Relaxation rate of a birth–death process with self-repressed production

A count n = 0, 1, 2, … rises by one at rate b(n) = 8n²/(n² + 1) + 6/(n + 1) (cooperative self-activation + self-repressed production) and falls by one at rate d(n) = 0.1n(n − 1) + 3 min(n, 4) (pairwise competition + service). Bound the generator's gap Δ, with no cut-off on n.

Bounds are rounded outwards (lower ones down, upper ones up), and the constant B in Hardy's inequality is rounded up. Percentages come from the printed bounds.

For any observable f, the differences f(n+1) − f(n) decay under a tridiagonal matrix whose row n is −d(n), a(n) = b(n) + d(n+1), −b(n+1). Constants drop out, so its lowest level is Δ. A positive trial vector with successive ratios v(n) gives Chen's Barta-type bound Δ ≥ inf κ(n), κ = a(n) − d(n)/v(n−1) − b(n+1)v(n).
With v = 1, κ = (n⁷ + 5n⁶ + 11n⁵ + 45n⁴ − 6n³ − 180n² − 216n − 20)/[5(n + 2)(n + 1)(n² + 1)(n² + 2n + 2)] for n ≥ 4, and runs 2, 1.8, 3.1, 607/170, 185/221, 1.05, 1.25, …. Its least value is at n = 4, so Δ ≥ 185/221.
With v = 10/9, κ = (9n⁸ + 216n⁷ + 1234n⁶ + 2816n⁵ + 10171n⁴ + 2484n³ − 29134n² − 36116n − 2080)/[900(n + 2)(n + 1)(n² + 1)(n² + 2n + 2)] for n ≥ 4, and runs 11/9, 7/6, 2.75, 3.56, 1.19, 1.49, …. Its least value is at n = 1, so Δ ≥ 7/6.

From π(n+1)/π(n) = b(n)/d(n+1), the equilibrium π runs 0.097, 0.195, 0.220, 0.192, 0.127, 0.079, 0.046, 0.024, 0.012, 0.0053, 0.0021, …, with median 2. Hardy's inequality gives Δ ≥ 1/(4B), where B is the largest product of a tail's probability and the resistance Σ1/(πb) between it and the median. From the unrounded π, the largest on each side are 0.0973 × 2.45 for n ≤ 0 and 0.170 × 2.04 for n ≥ 5. So Δ ≥ 1/(4 × 0.347) ≥ 0.720.

To force κ ≥ x, take p(n) = b(n+1)v(n) from the pivots p(n) = a(n) − x − b(n)d(n)/p(n−1). Long values of b, d and a are shown to five digits, but used unrounded:
n | b | d | a | p at x = 2.1, rounded down | at 2.11, up
0 | 6 | 0 | 9 | 6.9 | 6.89
1 | 7 | 3 | 13.2 | 8.056 | 8.043
2 | 8.4 | 6.2 | 18 | 9.435 | 9.415
3 | 8.7 | 9.6 | 21.9 | 10.94 | 10.92
4 | 742/85 | 13.2 | 1932/85 | 10.09 | 10.07
5 | 113/13 | 14 | 308/13 | 9.531 | 9.498
6 | 2238/259 | 15 | 24.841 | 9.141 | 9.085
7 | 8.59 | 16.2 | 26.19 | 8.866 | 8.763
8 | 1666/195 | 17.6 | 1082/39 | 8.683 | 8.475
9 | 1743/205 | 19.2 | 6048/205 | 8.601 | 8.131
10 | 8.4662 | 21 | 31.466 | 8.695 | 7.491
11 | 1029/122 | 23 | 33.634 | – | 5.628
12 | 8.4064 | 25.2 | 36.006 | – | −3.744
As p(10) ≥ b(11), continue with v = 1. Then κ(11 + j) − 2.1 ≥ (2j⁷ + 143j⁶ + 4273j⁵ + 68499j⁴ + 625089j³ + 3129836j² + 7212058j + 3534000)/[10(j + 13)(j + 12)(j² + 22j + 122)(j² + 24j + 145)] ≥ 0, so Δ ≥ 2.1. The pivot −3.744 shows that a finite block has a level at or below 2.11, so Δ ≤ 2.11.

The same two tests, with x optimized:
pivots kept | tail v | Δ ≥ | Δ ≤ | width over the best upper bound | seconds
2 | 10/9 | 1.18 | 6.06 | 232% | 0.3
5 | 9/7 | 1.69 | 3.23 | 73% | 0.3
7 | 11/10 | 2.064 | 2.56 | 24% | 0.3
10 | 51/50 | 2.1022 | 2.168 | 3.1% | 0.3
12 | 1 | 2.10445 | 2.115 | 0.50% | 0.3
15 | 1 | 2.10480 | 2.10510 | 0.014% | 0.2
17 | 1 | 2.10481 | 2.10483 | <0.001% | 0.2

So 2.10481 ≤ Δ ≤ 2.10483, a width of under 0.001% of the upper bound. Hardy reaches 34% of that bound, and v = 10/9 reaches 55%. The test function n has ⟨b⟩/Var n ≈ 8.03/3.73, about 1.02 times that bound (uncertified).